Rydberg blockade on a king's graph with vacancies (9 atoms), at detuning Δ = 1

9 atoms sit on a square grid of spacing 1 (dots are empty):
  .  1  .  2
  3  4  5  .
  6  7  8  9
A radius of 1.6 blockades 17 pairs: 1–3, 1–4, 1–5, 2–5, 3–4, 3–6, 3–7, 4–5, 4–6, 4–7, 4–8, 5–7, 5–8, 5–9, 6–7, 7–8, 8–9. No such pair may be doubly excited. In units of half the Rabi frequency, H = −Σ σˣᵢ − Δk on the allowed configurations, where k counts excited atoms and Δ = 1. Bound the lowest energy E₀.

Bounds, including those on Hψ/ψ, ⟨k⟩ and the cliques' levels, are rounded outwards (lower ones down, upper ones up). Widths come from the printed bounds.

Keeping the blockade only inside the cliques {1}, {2}, {3,4,6,7}, {5,8,9} enlarges the space, which can only lower the energy. Each clique is then a superatom whose drive grows as √size, with lowest level −(1 + √(1 + 4×4))/2 > −2.562, −(1 + √(1 + 4×3))/2 > −2.303 and −(1 + √(1 + 4×1))/2 > −1.619, so E₀ ≥ −2.562 − 2.303 − 2×1.619 = −8.103.

Off-diagonal elements are ≤ 0, so E₀ ≥ min Hψ/ψ for any ψ > 0 (Barta). The N(k) configurations with k excitations leave at most F(k) atoms free to be excited. Take ψ = 0.87ᵏ. Then Hψ/ψ (last column) is lowest for an excited set that leaves the most free:
k | N | such a set | its free atoms | F | −k/0.87 − k − 0.87F ≥
0 | 1 | {} | {1…9} | 9 | −7.83
1 | 9 | {2} | {1,3,4,6,7,8,9} | 7 | −8.24
2 | 19 | {2,9} | {1,3,4,6,7} | 5 | −8.65
3 | 13 | {1,2,6} | {8,9} | 2 | −8.19
4 | 3 | {1,2,6,8} | {} | 0 | −8.6
So this ψ gives E₀ ≥ −8.65. From above, ψ = 1.3ᵏ weights the rows by N×1.69ᵏ ≈ 1, 15.2, 54.3, 62.7, 24.5. The unrounded weights give ⟨k⟩ ≥ 2.599, so E₀ ≤ −(1 + 2/1.3)⟨k⟩ ≤ −6.59.

Now let ψ be any function of k. Barta gives E₀ ≥ −8.41 if every ratio r(k) = ψ(k+1)/ψ(k) has F(k)r(k) ≤ 8.41 − k − k/r(k−1). Rounding each down:
  r(0) = 8.41/9 → 0.934
  r(1) = (8.41 − 1 − 1/0.934)/7 → 0.905
  r(2) = (8.41 − 2 − 2/0.905)/5 → 0.84
  r(3) = (8.41 − 3 − 3/0.84)/2 → 0.919
and finally 8.41 − 4 − 4/0.919 ≈ 0.057 ≥ 0. This is a tridiagonal eigenproblem with squared off-diagonals (k+1)F(k) = 9, 14, 15, 8. Rayleigh's upper bound replaces F(k) by its mean (k+1)N(k+1)/N(k), giving 9, 2²×19/9 ≈ 8.44, 3²×13/19 ≈ 6.16, 4²×3/13 ≈ 3.69.

Or each excited atom brings its own factor:
atoms | neighbours | factor | true occupation ≈
2 | 2: {5} | 1.39 | 0.72
9 | 9: {5,8} | 1 | 0.49
1 | 1: {3,4,5} | 1.31 | 0.65
6 | 6: {3,4,7} | 0.95 | 0.43
3 | 3: {1,4,6,7} | 0.36 | 0.02
8 | 8: {4,5,7,9} | 0.96 | 0.17
7 | 7: {3,4,5,6,8} | 0.91 | 0.18
4 | 4: {1,3,5,6,7,8} | 0.35 | 0.01
5 | 5: {1,2,4,7,8,9} | 0.36 | 0.002
Of the 45 configurations, none is worse than the first of these three:
  {2,9} excited, {1,3,4,6,7} free: −2 − 1/1.39 − 1/1 − 1.31 − 0.36 − 0.35 − 0.95 − 0.91 ≥ −7.600
  none excited, all free: −1.31 − 1.39 − 2×0.36 − 0.35 − 0.95 − 0.91 − 0.96 − 1 ≥ −7.590
  {1,2,7,9} excited, none free: −4 − 1/1.31 − 1/1.39 − 1/0.91 − 1/1 ≥ −7.582
So E₀ ≥ −7.600, against −8.65 with one factor.

Barta's and Rayleigh's bounds, each optimized separately, with parameters counted after symmetry and widths relative to the 3.1423 that driving provably gains below −4:
  ψ(k), from the two tridiagonal eigenvalues (4 parameters): [−8.4001, −6.6630], 55%
  a factor per excited atom (9 parameters): [−7.5819, −7.1237], 15%
  × a function of k (12 parameters): [−7.4427, −7.1269], 10%
  × a factor per free atom (18 parameters): [−7.2065, −7.1411], 2.1%
  × pair factors at distance 2 in the blockade graph (29 parameters): [−7.1810, −7.1418], 1.2%
  eigenvector (all 45 configurations): [−7.1424, −7.1423]

Elsewhere ψ(k) gives [−2.03, −1.82] at Δ = −4, [−6.13, −4.66] at Δ = 0, [−11.21, −9.64] at Δ = 2 and [−80.40, −80.18] at Δ = 20. For large Δ the ends approach −4Δ − 8/Δ and −4Δ − 3.69/Δ.